Raising a lower bound with T1 and T2 operators, a few at a time: one C–C σ bond and one C–H σ bond of thiirane with its C1–C2 bond stretched to 1.90 Å

Thiirane (C₂H₄S, SMILES C1CS1, with its heavy atoms numbered from the left), with its C1–C2 bond stretched from 1.48 to 1.90 Å. Bond lengths in Å: C2–H6 1.07. We keep 4 electrons in 4 localized RHF/6-31G orbitals, and freeze the other 28. Filled in the mean field: 1 = σ(C2–H6), 2 = σ(C1–C2). Empty: 3 = σ*(C1–C2), 4 = σ*(C2–H6).

Let a_p and b_p remove an up and a down electron from orbital p, and E_pq = a_p†a_q + b_p†b_q. Then H = Σ h_pq E_pq + ½ Σ (pq|rs) (E_pq E_rs − δ_qr E_ps) is defined by these rounded integrals, with h_pq = h_qp and (pq|rs) = (qp|rs) = (rs|pq). Any others are set to zero. That can drop small repulsion integrals, apart from their mean field, which we add to h. With that and the rounding, this H is only a model of the active space. Energies are in millihartree.
h11 = −2144, h22 = −1714, h33 = −1346, h44 = −1205, h12 = −96, h13 = 46, h14 = −135, h23 = 224, h24 = −33, h34 = 31
(11|11) = 700, (11|22) = 370, (11|33) = 390, (11|44) = 644, (22|22) = 504, (22|33) = 498, (22|44) = 359, (33|33) = 528, (33|44) = 381, (44|44) = 646
(12|12) = 20, (13|13) = 25, (14|14) = 156, (23|23) = 154, (24|24) = 13, (34|34) = 19
(11|12) = 6, (11|14) = 8, (11|23) = −123, (11|24) = 17, (11|34) = −4, (22|12) = 24, (22|13) = −26, (22|14) = 70, (22|24) = 7, (22|34) = −9, (33|12) = 16, (33|13) = −21, (33|14) = 85, (33|24) = 3, (33|34) = −4, (44|12) = 3, (44|14) = −18, (44|23) = −119, (44|24) = 14
(12|13) = −22, (12|14) = 8, (12|23) = −6, (12|24) = 13, (12|34) = −16, (13|14) = −5, (13|23) = −2, (13|24) = −14, (13|34) = 19, (14|23) = −43, (14|24) = −6, (14|34) = 6, (23|24) = −5, (23|34) = −4, (24|34) = −15

E₀ is the lowest energy of this finite-basis H for N↑ = 2 up and N↓ = 2 down electrons. Write u_p = a_p†a_p and d_p = b_p†b_p for the occupations. ⟨H⟩ is linear in the moments, the expectation values of normal-ordered products, which make up the reduced density matrices (RDMs). As H is real, we can take the state to be real, so that a product and its adjoint have the same moment. We also average every state over exchanging up and down, so that ⟨d1⟩ = ⟨u1⟩ and so on. Minimizing ⟨H⟩ over all values of the moments that meet a chosen set of necessary conditions is a semidefinite program, and gives a lower bound (the variational 2-RDM method, or bootstrap).

The N-representability conditions that we impose are:
- Sum rules: ⟨(N↑ − 2)X⟩ = ⟨(N↓ − 2)X⟩ = 0, where X is 1, a_p†a_q or b_p†b_q.
- The square O†O has ⟨O†O⟩ ≥ 0 for every real combination O of the operators in a chosen basis, so that their moment matrix ⟨A†B⟩ is positive semidefinite. It has a block for each way of changing N↑ and N↓, up to exchanging them: a†a (with b†b and 1), a†b, aa, ba, a†a†, a†b†, a and a†. Complete blocks give the P (pair), Q (hole pair) and G (particle–hole) conditions.

For a cubic operator O, the three-body terms cancel in the anticommutator {O†, O} = O†O + OO†, which we take as its square. So ⟨{O†, O}⟩ ≥ 0 is one more condition on the same moments (Erdahl). Cubic operators in the basis get blocks of their own, with entries ⟨{A†, B}⟩. The blocks are a†aa (with b†ba) and b†aa, which if complete give the T2 condition, and aaa and baa, which give T1.

This H is small enough to diagonalize, so we do that first. To make a trial state, we take the main kets of the exact lowest state, and optimize and round their amplitudes. This trial state, which we don't normalize, gives an upper bound. In its kets, pq creates the singlet pair a_p†b_q† + a_q†b_p†, and pp creates a_p†b_p†.
ψ = 1000|11 22⟩ − 179|11 33⟩ − 86|22 44⟩ + 17|33 44⟩ − 16|12 34⟩ − 13|22 33⟩ − 11|12 33⟩ + 9|14 23⟩ − 6|12 44⟩ + 5|11 34⟩ − 5|11 44⟩ + 3|14 33⟩ + 3|22 34⟩ + 2|24 33⟩
Its energy is U ≈ −5116.565, and its correlation energy, counted from its first ket, is 45. The orbitals hold 1.98, 1.94, 0.06 and 0.02 electrons. By the gap we mean U minus the lower bound, and by a gain or loss a rise or fall of the lower bound. We also use E₀ to judge our progress and decide when to stop.

We start with every linear and quadratic operator in the basis. The bound is then −5117.968.

At each step we look for single operators or small groups that would rule out the current minimizer, and shortlist them, mainly by cheap estimates that use ψ. We try each candidate by solving again, and keep the one that raises the bound most per operator. Those that we show or work through are picked afterwards: the winner, and a sample that favours large gains and violations. Choices are made before rounding, and ties or very near ties are broken arbitrarily. Gains, losses and computed bounds follow from the rounded gaps, so a very small gain or loss shows as zero. Moments, matrix entries, weights and other diagnostics are each rounded from unrounded values, so they can disagree in the last digits, or show as zero when small. Numbers are computed in floating point unless they are called proved. Proved bounds are rounded outwards, and the windows between them come from the printed numbers, as do percentages. By the minimizer we mean the optimal moments, taken near their analytic centre if they aren't unique.

If a square averages to −v at the minimizer, forcing it up to zero should raise the bound by about kv²/2, where k is its stiffness. A new operator often gains more than that, since it allows other squares too. One extra solve gives the stiffness of every square: 1/k = gᵀ(∇²Φ)⁻¹g, where g is the gradient of that average with respect to the independent moments, and Φ = −μ Σ log det is the interior-point solver's barrier, summed over the blocks and scalar inequalities, at the central path's point with μ = gap/200.

Step 1. The gap is 1.403. We try 22 candidates, and show 10.
The off-diagonal moments that lower the minimizer's energy most, relative to ψ, are ⟨a1†b1†b4a4⟩ = −0.0887 (−0.0854 in ψ; coefficient 312 in ⟨H⟩, counting every term with this moment), ⟨a1†b2†b3a4⟩ = 0.029 (0.024 in ψ; coefficient −172 in ⟨H⟩), ⟨a2†b2†b3a3⟩ = −0.1751 (−0.1731 in ψ; coefficient 308 in ⟨H⟩) and ⟨a1†b1†b3a3⟩ = −0.024 (−0.013 in ψ; coefficient 50 in ⟨H⟩).
add | lowest eigenvector of the enlarged matrix | eigenvalue −v | eigenvector's square in ψ | k | kv²/2 | gain
a2†a3a1, b2†b1a3, b3†b4a3 | b3†b4a3 − 0.2 b2†b1a3 + 0.1 a2†a3a1 | −0.0015 | 0.00046 | 200000 | 0.23 | 0.270
b1†a4a1, b1†a3a2, b2†a3a1 | 0.9 b1†a4a1 + 0.5 b1†a3a2 + 0.2 b2†a3a1 | −0.0011 | 0.00020 | 1300000 | 0.79 | 0.643
b1†a4a1, b2†a3a1, b2†a4a2 | 0.7 b1†a4a1 − 0.6 b2†a4a2 + 0.2 b2†a3a1 | −0.0014 | 0.00059 | 220000 | 0.22 | 0.287
b1†a4a2, b2†a4a1, b2†a3a2 | 0.8 b2†a3a2 + 0.5 b2†a4a1 + 0.2 b1†a4a2 | −0.0011 | 0.00019 | 1300000 | 0.79 | 0.645
b1†a4a2, b2†a3a2 | b2†a3a2 + 0.2 b1†a4a2 | −0.00079 | 0.00030 | 460000 | 0.14 | 0.133
b3†a4a2, b4†a4a1 | b4†a4a1 + 0.2 b3†a4a2 | −0.00080 | 0.00019 | 490000 | 0.16 | 0.148
b2a3a1, b1a3a2, b2a4a2 | 0.7 b1a3a2 + 0.6 b2a3a1 − 0.2 b2a4a2 | −0.0014 | 0.00059 | 220000 | 0.22 | 0.287
b3a3a1, b4a3a2 | b4a3a2 − 0.2 b3a3a1 | −0.00080 | 0.00019 | 490000 | 0.16 | 0.148
b1a4a1, b1a3a2, b2a4a2 | 0.9 b1a3a2 + 0.5 b1a4a1 − 0.2 b2a4a2 | −0.0011 | 0.00020 | 1300000 | 0.79 | 0.643
b3a4a1, b4a4a2 | b3a4a1 − 0.2 b4a4a2 | −0.00086 | 0.00019 | 840000 | 0.31 | 0.279
We keep b1†a4a2, b2†a4a1 and b2†a3a2.

The dual solution is a certificate: it writes ⟨H⟩ as the bound plus nonnegative terms, such as weighted squares. A term's slack is its value in ψ, so the slacks add up to the gap and show where the bound, or ψ, falls short. In a tight certificate, an operator's square can therefore have a large weight only if the operator nearly annihilates ψ. A certificate's split into squares isn't unique, so squares that we quote in different places can come from different splits.

Step 2. The gap is 0.758. We try 27 candidates, and show 9.
Terms with most slack, taking at most one from each block: the square of u3 + d3 + u2 − 2.02 + … with weight 196 has 0.17; the square of b2†a3a2 + 0.7 b2†a4a1 + 0.21 b1†a4a2 with weight 432 has 0.10.
(a) The minimizer has ⟨u3d4⟩ = 0.0025 (0.0012 in ψ) and ⟨a2†b4†b2a4⟩ = −0.0008 (−0.0003 in ψ; coefficient 26 in ⟨H⟩). For A = b4†a4a3 and B = b2†a3a2,
⟨{A†, A}⟩ = ⟨u4⟩ + ⟨u3u4⟩ − ⟨u3d4⟩ − ⟨u4d4⟩ = 0.00009
⟨{A†, B}⟩ = ⟨a2†b4†b2a4⟩ = −0.00076, ⟨{B†, B}⟩ = ⟨u2⟩ + ⟨u2u3⟩ − ⟨u2d2⟩ − ⟨u2d3⟩ = 0.0009
So O = A + 0.6B has ⟨{O†, O}⟩ = −0.00050, against 0.000073 in ψ.
Adding b4†a4a3 would give the enlarged matrix the lowest eigenvalue −0.00057, whose eigenvector's square has stiffness 210000, which suggests a gain of 0.034. It gains 0.036.
(b) The minimizer has ⟨a1†b3†b4a2⟩ = 0.0057 (0.0040 in ψ; coefficient −64 in ⟨H⟩). For A = b2†a3a2, B = b1†a4a2 and C = b3†a2a1,
⟨{A†, A}⟩ = ⟨u2⟩ + ⟨u2u3⟩ − ⟨u2d2⟩ − ⟨u2d3⟩ = 0.00088
⟨{A†, B}⟩ = −⟨a1†b3†b4a2⟩ = −0.00570, ⟨{B†, B}⟩ = ⟨u1⟩ − ⟨u1d2⟩ − ⟨u1d4⟩ + ⟨u2u4⟩ = 0.0367
⟨{A†, C}⟩ = ⟨a1†b2†b3a3⟩ = 0.0117, ⟨{B†, C}⟩ = ⟨a1†b1†b4a3⟩ = 0.002, ⟨{C†, C}⟩ = ⟨u3⟩ + ⟨u1u2⟩ − ⟨u1d3⟩ − ⟨u2d3⟩ = 0.96
So O = A + 0.16B − 0.01C has ⟨{O†, O}⟩ = −0.00015, against 0.00021 in ψ.
Adding b3†a2a1 would give eigenvalue −0.00016 and stiffness 3500000, so we expect 0.045. It gains 0.042.
(c) The minimizer has ⟨u1d3⟩ = 0.0306 (0.0312 in ψ) and ⟨u3⟩ = 0.0330 (0.0324 in ψ). For A = b1a4a3,
⟨{A†, A}⟩ = 1 − ⟨u1⟩ − ⟨u3⟩ − ⟨u4⟩ + ⟨u1d3⟩ + ⟨u1d4⟩ + ⟨u3u4⟩ = −0.000030
So O = A has ⟨{O†, O}⟩ = −0.000030, against 0.00016 in ψ.
Adding b1a4a3 would give eigenvalue −0.000030 and stiffness 450000, so we expect less than 0.001. It gains 0.001.
Gains from other candidates: b1†a2a1 → 0.008; b1†a3a1 → 0.033; b2†a4a2 → 0.002; b3†a4a1 → 0.007; b3†a4a2 → 0.007; b3a2a1 and b1a4a1 → 0.029.
We keep b3†a2a1, which takes two electrons from σ(C2–H6) and σ(C1–C2) and puts one into σ*(C1–C2).

Step 3. The gap is 0.716. We try 24 candidates, and show 10.
(a) The minimizer has ⟨u2u4⟩ = 0.0072 (0.0077 in ψ) and ⟨a1†a3†a4a2⟩ = 0.0076 (0.0063 in ψ; coefficient 108 in ⟨H⟩). For A = b2†a4a2 and B = b2†a3a1,
⟨{A†, A}⟩ = ⟨u2⟩ + ⟨u2u4⟩ − ⟨u2d2⟩ − ⟨u2d4⟩ = 0.00103
⟨{A†, B}⟩ = ⟨a1†a3†a4a2⟩ = 0.0076, ⟨{B†, B}⟩ = ⟨u2⟩ + ⟨u1u3⟩ − ⟨u1d2⟩ − ⟨u2d3⟩ = 0.037
So O = A − 0.2B has ⟨{O†, O}⟩ = −0.00053, against 0.00035 in ψ.
Adding b2†a3a1 and b2†a4a2 would give eigenvalue −0.00073 and stiffness 160000, so we expect 0.043. They gain 0.126, and separately they gain 0.023 and 0.011.
(b) The minimizer has ⟨u3d4⟩ = 0.0024 (0.0012 in ψ) and ⟨a2†b4†b2a4⟩ = −0.0007 (−0.0003 in ψ; coefficient 26 in ⟨H⟩). For A = b4†a4a3 and B = b2†a3a2,
⟨{A†, A}⟩ = ⟨u4⟩ + ⟨u3u4⟩ − ⟨u3d4⟩ − ⟨u4d4⟩ = 0.00002
⟨{A†, B}⟩ = ⟨a2†b4†b2a4⟩ = −0.00074, ⟨{B†, B}⟩ = ⟨u2⟩ + ⟨u2u3⟩ − ⟨u2d2⟩ − ⟨u2d3⟩ = 0.0008
So O = A + 0.6B has ⟨{O†, O}⟩ = −0.00058, against 0.000073 in ψ.
Adding b4†a4a3 would give eigenvalue −0.00062 and stiffness 210000, so we expect 0.040. It gains 0.045.
(c) The minimizer has ⟨u3⟩ = 0.0328 (0.0324 in ψ) and ⟨a1†b4†b2a3⟩ = 0.00050 (0.00016 in ψ; coefficient −56 in ⟨H⟩). For A = b1a4a3 and B = b3a3a2,
⟨{A†, A}⟩ = 1 − ⟨u1⟩ − ⟨u3⟩ − ⟨u4⟩ + ⟨u1d3⟩ + ⟨u1d4⟩ + ⟨u3u4⟩ = 0
⟨{A†, B}⟩ = −⟨a1†b4†b2a3⟩ = −0.00050, ⟨{B†, B}⟩ = 1 − ⟨u2⟩ − 2⟨u3⟩ + ⟨u2u3⟩ + ⟨u2d3⟩ + ⟨u3d3⟩ = 0.0001
So O = A + 0.9B has ⟨{O†, O}⟩ = −0.00082, against 0.00016 in ψ.
Adding b3a3a2 and b1a4a3 would give eigenvalue −0.00044 and stiffness 490000, so we expect 0.047. They gain 0.034, though neither helps alone.
Gains from other candidates: b1†a3a1 → 0.055; b1†a3a2 → 0.014; b3†a4a1 → 0.019; b3†a3a2 → 0.014; b4†a2a1 → 0.059; b4†a3a2 → 0.010; b4†a4a2 → 0.019.
We keep b2†a3a1 and b2†a4a2. To see why b2†a3a1 and b3†a2a1 go together, note that b2†a3a1|11 33⟩ = −b3†a2a1|11 22⟩. These kets have amplitudes −179 and 1000 in ψ, so they cancel in b2†a3a1 − 0.18 b3†a2a1. Its square averages to 0.0066 in ψ, against 0.038 for b2†a3a1 alone. The new certificate has b2†a3a1 in the square of b2†a4a2 − 0.63 b2†a3a2 − 0.41 b2†a3a1 + 0.05 b3†a2a1 + …, with weight 218.

Step 4. The gap is 0.590. We try 25 candidates, and show 10.
Slack in each block or other part of the certificate, leaving out any that rounds to zero: a†a 0.30, a†b 0.04, aa 0.01, ba 0.06, a†a† 0.01, a†b† 0.06, b†aa 0.11.
(a) The minimizer has ⟨u2d4⟩ = 0.0071 (0.0075 in ψ). For A = b4a2a1 and B = b1a4a2,
⟨{A†, A}⟩ = 1 − ⟨u1⟩ − ⟨u2⟩ − ⟨u4⟩ + ⟨u1u2⟩ + ⟨u1d4⟩ + ⟨u2d4⟩ = −0.00009
⟨{A†, B}⟩ = −⟨a1†b4†b1a4⟩ = −0.00056, ⟨{B†, B}⟩ = 1 − ⟨u1⟩ − ⟨u2⟩ − ⟨u4⟩ + ⟨u1d2⟩ + ⟨u1d4⟩ + ⟨u2u4⟩ = 0.0015
So O = A + 0.3B has ⟨{O†, O}⟩ = −0.00029, against 0.000026 in ψ.
Adding b4a2a1 and b1a4a2 would give eigenvalue −0.00027 and stiffness 3200000, so we expect 0.12. They gain 0.098, and separately they gain 0.010 and 0.000.
(b) The minimizer has ⟨u3d4⟩ = 0.0019 (0.0012 in ψ) and ⟨a1†b4†b2a3⟩ = 0.0006 (0.0002 in ψ; coefficient −56 in ⟨H⟩). For A = b4†a4a3 and B = b2†a4a1,
⟨{A†, A}⟩ = ⟨u4⟩ + ⟨u3u4⟩ − ⟨u3d4⟩ − ⟨u4d4⟩ = −0.0001
⟨{A†, B}⟩ = −⟨a1†b4†b2a3⟩ = −0.00060, ⟨{B†, B}⟩ = ⟨u2⟩ + ⟨u1u4⟩ − ⟨u1d2⟩ − ⟨u2d4⟩ = 0.0003
So O = A + 0.7B has ⟨{O†, O}⟩ = −0.00079, against 0.000057 in ψ.
Adding b4†a4a3 would give eigenvalue −0.00057 and stiffness 450000, so we expect 0.073. It gains 0.114.
Gains from other candidates: b1†a3a2 → 0.044; b3†a4a2 → 0.008; b4†a2a1 → 0.085; b4†a4a2 → 0.010; b4a2a1 → 0.010; b4a2a1 and b2a3a2 → 0.071; b2a4a1, b4a4a1 and b2a4a3 → 0.057; b4a4a1 and b2a4a3 → 0.047.
We keep b4†a4a3, which takes two electrons from σ*(C1–C2) and σ*(C2–H6) and puts one into σ*(C2–H6).

Step 5. The gap is 0.476. We try 23 candidates, and show 7.
Terms with most slack: the square of u3 + d3 + u2 − 2.03 + … with weight 114 has 0.13; the square of b2†a3a2 + 0.89 b2†a4a2 − 0.36 b4†a4a3 − 0.19 b2†a3a1 + … with weight 247 has 0.09; the square of a2†b3 + 0.83 a1†b4 + 0.61 a1†b1 − 0.48 a1†b3 + … with weight 45 has 0.034.
(a) The minimizer has ⟨a1†a3†a4a2⟩ = 0.0067 (0.0063 in ψ; coefficient 108 in ⟨H⟩). For A = b2†a4a2, B = b2†a3a2, C = b2†a3a1 and D = b4†a2a1,
⟨{A†, A}⟩ = ⟨u2⟩ + ⟨u2u4⟩ − ⟨u2d2⟩ − ⟨u2d4⟩ = 0.00141
⟨{A†, B}⟩ = ⟨u2a3†a4⟩ − ⟨d2a3†a4⟩ = −0.00006, ⟨{B†, B}⟩ = ⟨u2⟩ + ⟨u2u3⟩ − ⟨u2d2⟩ − ⟨u2d3⟩ = 0.00078
⟨{A†, C}⟩ = ⟨a1†a3†a4a2⟩ = 0.00674, ⟨{B†, C}⟩ = ⟨u3a1†a2⟩ − ⟨d2a1†a2⟩ = 0.00144, ⟨{C†, C}⟩ = ⟨u2⟩ + ⟨u1u3⟩ − ⟨u1d2⟩ − ⟨u2d3⟩ = 0.0377
⟨{A†, D}⟩ = ⟨a1†b2†b4a4⟩ = 0.0066, ⟨{B†, D}⟩ = ⟨a1†b2†b4a3⟩ = 0.0187, ⟨{C†, D}⟩ = −⟨a2†b2†b4a3⟩ = −0.005, ⟨{D†, D}⟩ = ⟨u4⟩ + ⟨u1u2⟩ − ⟨u1d4⟩ − ⟨u2d4⟩ = 0.96
So O = A + 0.8B − 0.2C − 0.02D has ⟨{O†, O}⟩ = −0.00035, against 0.000014 in ψ.
Adding b4†a2a1 would give eigenvalue −0.00026 and stiffness 5500000, so we expect 0.19. It gains 0.109.
(b) The minimizer has ⟨a1†b1†b2a2⟩ = 0.0032 (0.0027 in ψ; coefficient 40 in ⟨H⟩). For A = b1†a3a2, B = b2†a4a2 and C = b2†a3a1,
⟨{A†, A}⟩ = ⟨u1⟩ − ⟨u1d2⟩ − ⟨u1d3⟩ + ⟨u2u3⟩ = 0.00024
⟨{A†, B}⟩ = −⟨a1†b4†b3a2⟩ = −0.00039, ⟨{B†, B}⟩ = ⟨u2⟩ + ⟨u2u4⟩ − ⟨u2d2⟩ − ⟨u2d4⟩ = 0.00141
⟨{A†, C}⟩ = −⟨a1†b1†b2a2⟩ = −0.00321, ⟨{B†, C}⟩ = ⟨a1†a3†a4a2⟩ = 0.00674, ⟨{C†, C}⟩ = ⟨u2⟩ + ⟨u1u3⟩ − ⟨u1d2⟩ − ⟨u2d3⟩ = 0.0377
So O = A − 0.5B + 0.2C has ⟨{O†, O}⟩ = −0.00014, against 0.00011 in ψ.
Adding b1†a3a2 would give eigenvalue −0.00027 and stiffness 730000, so we expect 0.027. It gains 0.043.
Gains from other candidates: b1†a2a1 → 0.014; b1†a2a1, b1†a3a2 and b3†a3a2 → 0.135; b1†a2a1 and b3†a3a2 → 0.061; b1†a3a1 → 0.070; b4a2a1 and b1a4a2 → 0.016.
We keep b4†a2a1, which takes two electrons from σ(C2–H6) and σ(C1–C2) and puts one into σ*(C2–H6). Note that b2†a3a2|12 34⟩ = −b4†a2a1|11 22⟩. These kets have amplitudes −16 and 1000 in ψ, so they cancel in b2†a3a2 − 0.016 b4†a2a1. Its square averages to 0.00039 in ψ, against 0.00065 for b2†a3a2 alone. The new certificate has b4†a2a1 in the square of b2†a3a2 + 0.87 b2†a4a2 − 0.36 b4†a4a3 − 0.022 b4†a2a1 + …, with weight 266, and its cross terms with b4†a2a1 supply −12 of the coefficient −56 of ⟨a1†b2†b4a3⟩ in ⟨H⟩.

Step 6. The gap is 0.367. We try 23 candidates, and show 6.
add | eigenvector | −v | in ψ | k | kv²/2 | gain
b1†a3a2, b3†a3a2 | 0.6 b1†a3a2 − 0.6 b2†a3a2 + 0.4 b3†a3a2 − 0.2 b4†a4a3 + … | −0.00038 | 0.000082 | 410000 | 0.030 | 0.079
b2†a2a1 | 0.7 b2†a3a2 − 0.6 b2†a2a1 − 0.3 b2†a4a1 + 0.1 b4†a4a3 + … | −0.00027 | 0.000048 | 220000 | 0.008 | 0.018
b3†a4a1 | 0.6 b2†a4a1 − 0.6 b4†a4a3 + 0.5 b3†a4a1 + 0.09 b1†a4a2 + … | −0.00025 | 0.00013 | 690000 | 0.022 | 0.047
b4†a4a1 | 0.6 b2†a4a1 + 0.6 b2†a4a2 + 0.4 b2†a3a2 − 0.4 b4†a4a1 + … | −0.00011 | 0.000090 | 820000 | 0.005 | 0.016
b4†a3a2 | 0.7 b2†a4a2 + 0.5 b4†a4a3 + 0.4 b4†a3a2 − 0.2 b2†a3a1 + … | −0.00010 | 0.000086 | 540000 | 0.003 | 0.009
b3a4a1, b1a4a3 | 0.8 b1a4a3 + 0.6 b3a4a1 | −0.00038 | 0.000028 | 170000 | 0.012 | 0.011
We keep b3†a4a1, which takes two electrons from σ(C2–H6) and σ*(C2–H6) and puts one into σ*(C1–C2). Since b3†a4a1 takes an electron from the nearly empty σ*(C2–H6), and its adjoint puts an electron into the nearly full σ(C2–H6), both nearly annihilate ψ, and its square averages to only 0.0003 there. The new certificate has b3†a4a1 in the square of b2†a4a1 − 0.41 b2†a3a2 + 0.21 b3†a4a1 − 0.14 b4†a4a3 + …, with weight 770, and its cross terms with b3†a4a1 supply −320 of the coefficient −492 of ⟨d1a2†a3⟩ in ⟨H⟩.

Step 7. The gap is 0.320. We try 23 candidates.
Terms with most slack: the square of a1†a4 + b1†b4 + 0.71 u3 − 1.43 + … with weight 133 has 0.09; the square of a2†b3 + 0.84 a1†b4 + 0.63 a1†b1 − 0.37 a3†b3 + … with weight 43 has 0.029; the square of a2†b2† + 0.34 a1†b2† + 0.34 a2†b1† + 0.21 a1†b1† + … with weight 214 has 0.021.
As a check, we then solve for each operator not yet in block b†aa, with these gains: b1†a2a1 → 0.022; b1†a3a1 → 0.021; b1†a4a1 → 0.018; b1†a3a2 → 0.040; b1†a4a3 → 0.014; b2†a2a1 → 0.009; b2†a4a3 → 0.041; b3†a3a1 → 0.011; b3†a3a2 → 0.008; b3†a4a2 → 0.034; b3†a4a3 → 0.053; b4†a3a1 → 0.030; b4†a4a1 → 0.019; b4†a3a2 → 0.013; b4†a4a2 → 0.007.
The best of these is also the best of our candidates. We keep b3†a4a3, which takes two electrons from σ*(C1–C2) and σ*(C2–H6) and puts one into σ*(C1–C2).

Step 8. The gap is 0.267. We try 22 candidates, and show 7.
add | eigenvector | −v | in ψ | k | kv²/2 | gain
b1†a3a1 | 0.7 b1†a3a1 − 0.7 b2†a3a2 − 0.1 b1†a4a2 + 0.1 b3†a4a3 + … | −0.00028 | 0.000010 | 160000 | 0.006 | 0.015
b2†a4a3 | 0.7 b2†a4a1 + 0.4 b3†a4a1 − 0.3 b2†a4a2 + 0.014 b2†a4a3 + … | −0.00017 | 0.00013 | 2300000 | 0.033 | 0.057
b3†a3a1 | 0.8 b2†a4a1 + 0.3 b3†a3a1 + 0.3 b2†a3a2 − 0.3 b2†a4a2 + … | −0.00014 | 0.00010 | 550000 | 0.005 | 0.019
b3†a3a2 | 0.6 b2†a4a2 − 0.6 b2†a3a2 + 0.4 b3†a3a2 − 0.3 b3†a4a3 + … | −0.000085 | 0.000056 | 550000 | 0.002 | 0.014
b3†a4a2 | 0.7 b2†a4a1 + 0.4 b4†a4a3 + 0.4 b2†a3a2 + 0.06 b3†a4a2 + … | −0.00015 | 0.00011 | 1600000 | 0.018 | 0.047
b4†a4a2 | 0.6 b4†a4a3 − 0.4 b3†a4a1 − 0.4 b4†a4a2 − 0.4 b2†a3a2 + … | −0.00018 | 0.00011 | 320000 | 0.005 | 0.010
b1a4a1, b2a4a2 | b1a4a1 − 0.08 b2a4a2 | −0.00011 | 0.000035 | 1200000 | 0.007 | 0.005
We keep b2†a4a3, which takes two electrons from σ*(C1–C2) and σ*(C2–H6) and puts one into σ(C1–C2). Note that (b3†a4a1)†|12 33⟩ = (b2†a4a3)†|11 22⟩. These kets have amplitudes −11 and 1000 in ψ, so they cancel in the adjoint of b3†a4a1 + 0.011 b2†a4a3. Its square averages to 0.00023 in ψ, against 0.00034 for b3†a4a1 alone.

Step 9. The gap is 0.210. We try 23 candidates, and show 6.
Slack by part: a†a 0.096, a†b 0.024, ba 0.019, a†b† 0.028, b†aa 0.043.
add | eigenvector | −v | in ψ | k | kv²/2 | gain
b1†a2a1 | 0.6 b1†a2a1 − 0.5 b2†a3a2 − 0.4 b4†a4a3 + 0.4 b3†a4a1 + … | −0.00011 | 0.000026 | 1200000 | 0.007 | 0.023
b1†a3a1 | 0.7 b2†a3a2 − 0.7 b1†a3a1 − 0.2 b2†a4a1 + 0.1 b4†a4a3 + … | −0.00018 | 0.000009 | 260000 | 0.004 | 0.014
b1†a4a1 | 0.6 b1†a4a1 − 0.6 b3†a4a3 − 0.3 b2†a4a2 + 0.2 b2†a3a1 + … | −0.00029 | 0.000003 | 220000 | 0.009 | 0.015
b4†a3a1 | 0.8 b4†a4a3 − 0.5 b3†a4a1 − 0.2 b3†a4a3 − 0.06 b4†a3a1 + … | −0.00012 | 0.000052 | 2100000 | 0.015 | 0.038
b4†a4a1 | 0.6 b2†a4a1 − 0.5 b4†a4a1 + 0.5 b3†a4a3 + 0.3 b2†a4a2 + … | −0.00012 | 0.000077 | 480000 | 0.003 | 0.008
b3a2a1, b1a3a2, b4a3a2 | 0.8 b3a2a1 − 0.5 b1a3a2 − 0.3 b4a3a2 | −0.00023 | 0.000066 | 440000 | 0.012 | 0.010
We keep b4†a3a1, which takes two electrons from σ(C2–H6) and σ*(C1–C2) and puts one into σ*(C2–H6). The new certificate has b4†a3a1 in the square of b2†a4a1 − b4†a4a3 + 0.4 b3†a4a1 + 0.05 b4†a3a1 + …, with weight 356, and its cross terms with b4†a3a1 supply −33 of the coefficient −72 of ⟨d4a1†a4⟩ in ⟨H⟩.

In tables, O combines the new operators, and perhaps some already in the basis, so that its square has a negative average at the minimizer.

Steps 10 to 13, showing only what we keep:
step | gap | add | O | ⟨{O†, O}⟩ | in ψ | gain
10 | 0.172 | b3†a3a2 | b4†a4a3 − 0.7 b3†a3a2 + 0.4 b2†a3a2 − 0.1 b4†a3a1 | −0.000083 | 0.000073 | 0.014
11 | 0.158 | b1†a3a1 | b1†a3a1 − 0.9 b2†a3a2 − 0.2 b1†a4a2 − 0.16 b2†a3a1 + 0.05 b3†a2a1 + 0.02 b4†a2a1 | −0.00026 | 0.000029 | 0.021
12 | 0.137 | b1†a3a2 | b1†a3a2 + 0.6 b1†a3a1 + 0.3 b3†a3a2 − 0.1 b1†a4a2 + 0.02 b3†a2a1 | −0.00018 | 0.000042 | 0.024
13 | 0.113 | b1†a2a1 | b1†a2a1 + 0.7 b3†a3a2 | −0.00029 | 0.000034 | 0.011

With 16 operators added, the bound is −5116.667 and the gap is 0.102. We stop here, because little is left to gain in this way.

To judge what completing one block would gain, we can add up kv²/2 over the negative eigenvectors that it would have at the last minimizer:
block | lowest eigenvalue | Σ kv²/2 | gain
a†aa | −0.00027 | 0.053 | 0.075
b†aa | −0.00018 | 0.011 | 0.030
aaa | 0 | 0 | 0.000
baa | −0.00018 | 0.011 | 0.030
Completing every cubic block would leave a gap of 0.027.

To see which of the first 12 choices still matter, we take each out of the final basis in turn:
operators | gain when added | loss if removed now
b1†a4a2, b2†a4a1, b2†a3a2 | 0.645 | 0.273
b3†a2a1 | 0.042 | 0.049
b2†a3a1, b2†a4a2 | 0.126 | 0.124
b4†a4a3 | 0.114 | 0.017
b4†a2a1 | 0.109 | 0.045
b3†a4a1 | 0.047 | 0.009
b3†a4a3 | 0.053 | 0.041
b2†a4a3 | 0.057 | 0.024
b4†a3a1 | 0.038 | 0.020
b3†a3a2 | 0.014 | 0.041
b1†a3a1 | 0.021 | 0.028
b1†a3a2 | 0.024 | 0.030

Call an orbital full if it holds over 1.5 electrons in ψ, empty if under 0.5, and otherwise half-full. This is what the bound loses when a whole class of operators is taken out of the basis, leaving aside the constant and any linear operators:
takes electrons from | puts them into | operators | loss
full, full | full | 1 | 0.011
empty, full | full | 7 | 0.808
empty, empty | full | 1 | 0.024
full, full | empty | 2 | 0.284
empty, full | empty | 3 | 0.183
empty, empty | empty | 2 | 0.061

The sum-of-squares certificate for the conditions that we chose, rounded to rational numbers and verified in exact arithmetic, proves E₀ ≥ −5116.667. These are some of its main squares:
weight | operator | slack
690 | a2†b2† + 0.18 a3†b3† + 0.1 a1†b2† + 0.1 a2†b1† + … | 0.018
257 | b1†b4 + 0.9 a1†a4 − 0.34 b2†b3 − 0.47 + … | 0.042
841 | b2†a3a2 − 0.28 b3†a3a2 − 0.15 b3†a4a3 + 0.14 b3†a4a1 + … | 0.002
799 | b1†a3a1 − 0.39 b2†a4a2 + 0.16 b1†a3a2 − 0.11 b1†a4a2 + … | 0.004
557 | b3†a4a3 − 0.66 b1†a3a2 − 0.17 b2†a4a2 + 0.11 b2†a3a1 + … | 0.003
540 | b2†a4a1 − 0.6 b4†a4a3 + 0.17 b2†a4a2 + 0.12 b3†a4a1 + … | 0.005
Since b2†a4a1 takes an electron from the nearly empty σ*(C2–H6), and its adjoint puts an electron into the nearly full σ(C2–H6), both nearly annihilate ψ, and its square averages to only 0.0002 there.

With the trial state, we have proved −5116.667 ≤ E₀ ≤ −5116.564, a window of 0.103, or 0.23% of ψ's correlation energy. Our earlier diagonalization gave E₀ ≈ −5116.591, so the lower bound is off by 0.076 and the upper by 0.027.